Anticommuting sets for the transverse-field Ising model on an infinite comb

Each site has a spin ½ with Pauli matrices X, Y, Z, and a string is a product of these. H is the sum of h over all shifts of the site numbers by multiples of 2. Enclose the ground-state energy per cell, e₀, for
  (a) h = −Z₁Z₂ − Z₁Z₃ − 4X₁ − X₂
  (b) h = 2Z₁Z₂ − 3Z₁Z₃ − 3X₁ − X₂
  (c) h = 3Z₁Z₂ + 3Z₁Z₃ − 4X₁ − 2X₂
  (d) h = −4Z₁Z₂ − Z₁Z₃ − X₁ − X₂

Bounds are rounded outwards (lower ones down, upper ones up). Percentages come from the rounded numbers as printed.

(a) Giving each term its own lowest eigenvalue, e₀ ≥ −7. After averaging the state over shifts, a string and its shifts have the same mean. These terms anticommute:
  Z₁Z₂ with X₁, X₂
  Z₁Z₃ with X₁, X₃
A sum Σ aP of mutually anticommuting strings squares to Σ a², so it is at least −√(Σ a²). Splitting the terms into such groups,
  −4X₁ − Z₁Z₃ ≥ −√(16 + 1) = −√17
  −X₂ − Z₁Z₂ ≥ −√(1 + 1) = −√2
and e₀ ≥ −√2 − √17 ≥ −5.5374.

Putting a = ⟨P⟩ gives Σ⟨P⟩² ≤ 1 on any such set. These inequalities can be added with weights, even where the sets overlap. The weighted sets
  3 × {Z₁Z₂, X₁}
  2 × {Z₁Z₂, X₂}
  5 × {Z₁Z₃, X₁}
add up to 5⟨Z₁Z₂⟩² + 5⟨Z₁Z₃⟩² + 8⟨X₁⟩² + 2⟨X₂⟩² ≤ 10. By Cauchy–Schwarz, with each squared coupling divided by its coefficient in that sum,
  ⟨h⟩² ≤ 10·(1/5 + 1/5 + 16/8 + 1/2) = 29,
so e₀ ≥ −√29 ≥ −5.3852.

For an upper bound, take the state (unnormalized, with Z = 1 on ↑), repeated every two sites:
  5|↑↑⟩ + 4|↑↓⟩ + 4|↓↑⟩ + 5|↓↓⟩ on sites 1 and 2, with ⟨X₁⟩ = ⟨X₂⟩ = 40/41, ⟨Z₁⟩ = 0, ⟨Z₁Z₂⟩ = 9/41
A term's mean is the product of its parts' means in the blocks. This gives ⟨h⟩ = −9/41 − 4·(40/41) − 40/41 = −209/41 ≤ −5.0975.

Hence −5.3852 ≤ e₀ ≤ −5.0975, a gap of 5.6% of the trial energy's depth below the spectrum's mean (at 0). A ring of 12 sites gives −5.165 (uncertified).

(b) Term by term, e₀ ≥ −9. Grouping the terms,
  −3X₁ − 3Z₁Z₃ ≥ −√(9 + 9) = −3√2
  −X₂ + 2Z₁Z₂ ≥ −√(1 + 4) = −√5
and e₀ ≥ −3√2 − √5 ≥ −6.4788.

The weighted sets
  2 × {Z₁Z₂, X₁}
  3 × {Z₁Z₂, X₂}
  7 × {Z₁Z₃, X₁}
add up to 5⟨Z₁Z₂⟩² + 7⟨Z₁Z₃⟩² + 9⟨X₁⟩² + 3⟨X₂⟩² ≤ 12. By Cauchy–Schwarz,
  ⟨h⟩² ≤ 12·(4/5 + 9/7 + 9/9 + 1/3) = 1436/35,
so e₀ ≥ −6.4054.

For an upper bound, take these blocks side by side, repeated every two sites:
  |↑⟩ + 5|↓⟩ on site 1, with ⟨X₁⟩ = 5/13, ⟨Z₁⟩ = −12/13
  4|↑⟩ + |↓⟩ on site 2, with ⟨X₂⟩ = 8/17, ⟨Z₂⟩ = 15/17
This gives ⟨h⟩ = 2·(−12/13)·(15/17) − 3·(−12/13)·(−12/13) − 3·(5/13) − 8/17 ≤ −5.8096.

Hence −6.4054 ≤ e₀ ≤ −5.8096, a gap of 10% of the trial energy's depth below the spectrum's mean (at 0). A ring of 12 sites gives −5.834.

(c) Term by term, e₀ ≥ −12. Grouping the terms,
  −4X₁ + 3Z₁Z₃ ≥ −√(16 + 9) = −5
  −2X₂ + 3Z₁Z₂ ≥ −√(4 + 9) = −√13
and e₀ ≥ −5 − √13 ≥ −8.6056.

The weighted sets
  1 × {Z₁Z₂, X₁}
  2 × {Z₁Z₂, X₂}
  3 × {Z₁Z₃, X₁}
add up to 3⟨Z₁Z₂⟩² + 3⟨Z₁Z₃⟩² + 4⟨X₁⟩² + 2⟨X₂⟩² ≤ 6. By Cauchy–Schwarz,
  ⟨h⟩² ≤ 6·(9/3 + 9/3 + 16/4 + 4/2) = 72,
so e₀ ≥ −6√2 ≥ −8.4853.

For an upper bound, take these blocks side by side, repeated every four sites:
  |↑↑⟩ + |↑↓⟩ + 5|↓↑⟩ + 2|↓↓⟩ on sites 1 and 2, with ⟨X₁⟩ = 14/31, ⟨Z₁⟩ = −27/31, ⟨X₂⟩ = 22/31, ⟨Z₁Z₂⟩ = −21/31
  2|↑↑⟩ + 5|↑↓⟩ + |↓↑⟩ + |↓↓⟩ on sites 3 and 4, with ⟨X₃⟩ = 14/31, ⟨Z₃⟩ = 27/31, ⟨X₄⟩ = 22/31, ⟨Z₃Z₄⟩ = −21/31
The terms of h and of its shift by 2 give e₀ ≤ [3·(−21/31) + 3·(−27/31)·(27/31) − 4·(14/31) − 2·(22/31) + 3·(−21/31) + 3·(27/31)·(−27/31) − 4·(14/31) − 2·(22/31)]/2 = −7240/961 ≤ −7.5338.

Hence −8.4853 ≤ e₀ ≤ −7.5338, a gap of 13% of the trial energy's depth below the spectrum's mean (at 0). A ring of 12 sites gives −7.641.

(d) Term by term, e₀ ≥ −7. Grouping the terms,
  −X₁ − Z₁Z₃ ≥ −√(1 + 1) = −√2
  −X₂ − 4Z₁Z₂ ≥ −√(1 + 16) = −√17
and e₀ ≥ −√2 − √17 ≥ −5.5374.

The weighted sets
  3 × {Z₁Z₂, X₁}
  5 × {Z₁Z₂, X₂}
  2 × {Z₁Z₃, X₁}
add up to 8⟨Z₁Z₂⟩² + 2⟨Z₁Z₃⟩² + 5⟨X₁⟩² + 5⟨X₂⟩² ≤ 10. By Cauchy–Schwarz,
  ⟨h⟩² ≤ 10·(16/8 + 1/2 + 1/5 + 1/5) = 29,
so e₀ ≥ −√29 ≥ −5.3852.

For an upper bound, start from the uniform mixture with Z₁Z₂ = Z₁Z₃ = 1, repeated every two sites. With c = cos θ and s = sin θ, U = exp(iθG/2) has U†PU = cP + i·sPG if P anticommutes with G. Apply U, with all its repeats, in turn for
  G = Z₁Y₂, c₁ = 24/25, s₁ = −7/25
  G = Y₁Z₂, c₂ = 40/41, s₂ = −9/41
Only products of the fixed strings have nonzero means in the starting state, so ⟨Z₁Z₂⟩ = c₁c₂ = 192/205, ⟨Z₁Z₃⟩ = c₂² = 1600/1681, ⟨X₁⟩ = −c₁s₂ = 216/1025, ⟨X₂⟩ = −s₁c₂ = 56/205. This gives ⟨h⟩ = −4·(192/205) − 1600/1681 − 216/1025 − 56/205 ≤ −5.1820.

Hence −5.3852 ≤ e₀ ≤ −5.1820, a gap of 3.9% of the trial energy's depth below the spectrum's mean (at 0). A ring of 12 sites gives −5.214.